Is Seidl's plan optimal for three electrons with a softened Coulomb repulsion?

On a continuous line, the unit cells from x = 0 to 7 have constant densities ρ = A 0.2, B 0.6, C 0.2, D 0.4, E 0.6, F 0.5, G 0.5. Pairs at distance d repel with w = 1/√(d² + 4). V is the least mean repulsion of any plan, a joint distribution of the 3 positions with density ρ.

Bounds on V are rounded outwards (lower ones down, upper ones up), and percentages come from the printed numbers. Numbers after “at least” are rounded down, and those after “within” up, as is the constant κ.

With ∫xρ = 11.6 and ∫x²ρ = 56.200, the mean d² of a pair is at most (56.200 − 134.56/3) ≈ 11.35, which would need a fixed centre of mass. As w is falling and convex in d², V ≥ 0.765.

The running totals of ρ are 0.2, 0.8, 1, 1.4, 2, 2.5, 3. Seidl's plan puts particles where they reach t, t + 1 and t + 2, for t uniform in (0, 1), moving linearly through
t | positions | repulsion, at the unrounded positions
0 | 0, 3, 5 | 0.817
0.2 | 1, 3.5, 5.4 | 0.882
0.4 | 1.33, 4, 5.8 | 0.876
0.5 | 1.5, 4.17, 6 | 0.872
0.8 | 2, 4.67, 6.6 | 0.859
1 | 3, 5, 7 | 0.931
Integrating over t gives V ≤ 0.8710548. The plan would be optimal if w were convex in d, but w is concave below d ≈ 1.41. The tangent at d = 2.55 stays under w down to 0, and using it on that stretch makes w convex and gives V ≥ 0.8655799. The two differ because neighbours come within 1.80.

A plan on cell centres becomes a continuous one, with the same distances, when all particles slide together across their cells. This one gives V ≤ 0.8755:
probability | cells | d | repulsion, rounded
0.2 | ADF | 3, 5, 2 | 0.2774 + 0.1857 + 0.3536 = 0.8167
0.2 | BDF | 2, 4, 2 | 0.3536 + 0.2236 + 0.3536 = 0.9308
0.1 | BEF | 3, 4, 1 | 0.2774 + 0.2236 + 0.4472 = 0.9482
0.3 | BEG | 3, 5, 2 | 0.2774 + 0.1857 + 0.3536 = 0.8167
0.2 | CEG | 2, 4, 2 | 0.3536 + 0.2236 + 0.3536 = 0.9308

For a lower bound, take any plan and round each coordinate up or down at random, independently and without bias, to a mesh of spacing h. That adds a variance of h²/6 on average, so if w″ ≤ κ the repulsion rises by at most κh²/6 for each pair, or κh²/2 in all. Here w″ peaks at d² = 6, and κ = 0.0253 suffices. Whatever the plan, each cell's weight goes equally to its ends, giving node occupations m. So for any potential u on the nodes, the rounded plan costs at least the mesh bound, Σmu + min(repulsion − Σu), minimized over all their configurations. For h = 1, with an optimal u rounded:
x = 0, 1, 2, 3, 4, 5, 6, 7: m = 0.1, 0.4, 0.4, 0.3, 0.5, 0.55, 0.5, 0.25; u = 0, 0.1141, 0.2282, 0.3423, 0.3522, 0.3522, 0.2282, 0.1141
Rounded down, Σmu is 0.75204 and the minimum is 0.12209, with particles at 0, 3 and 5.

Finer meshes, with upper bounds from sliding plans across cells of side h (the best of which stands for V in gap/V), give
h | nodes | mesh bound | κh²/2, rounded up | V ≥ | V ≤ | gap/V | time
1 | 8 | 0.8741 | 0.0127 | 0.8614 | 0.8755 | 1.6% | 0.02 s
1/2 | 15 | 0.8710 | 0.0032 | 0.8678 | 0.8723 | 0.52% | 0.01 s
1/4 | 29 | 0.87067 | 0.00080 | 0.86987 | 0.87135 | 0.17% | 0.02 s
1/8 | 57 | 0.87070 | 0.00020 | 0.87050 | 0.87090 | 0.046% | 0.05 s
1/16 | 113 | 0.870717 | 0.000050 | 0.870667 | 0.870758 | 0.010% | 0.2 s
1/32 | 225 | 0.8707186 | 0.0000124 | 0.8707062 | 0.8707279 | 0.0025% | 2 s

In the finest mesh plan, particles come as close as 0.031, and the centre of mass has variance 0.35, against 0.37 in Seidl's. A particle's mean distance to its nearest neighbour, by its cell, is (uncertified)
cell | A | B | C | D | E | F | G
Seidl's plan | 2.75 | 2.64 | 2.33 | 1.90 | 1.90 | 1.88 | 1.92
mesh plan | 2.75 | 2.66 | 2.26 | 1.99 | 1.84 | 1.81 | 1.99

The best of these bounds are 0.8707062 ≤ V ≤ 0.8707279, so Seidl's plan is too high by at least 0.037%. Changing the range in w = 1/√(d² + s), and taking the better of the mesh h = 1/16 and the bounds from Seidl's plan:
s | V ≥ | V ≤ | Seidl's plan | which is
0.25 | 1.1100 | 1.1101 | 1.1101 | optimal, as the tangent at d = 0.64 leaves w unchanged at all its distances
1 | 1.0434 | 1.0435 | 1.0435 | optimal, as the tangent at d = 1.28 leaves w unchanged at all its distances
9 | 0.71518 | 0.71523 | 0.71857 | too high by at least 0.46%
36 | 0.44172 | 0.44174 | 0.44512 | too high by at least 0.76%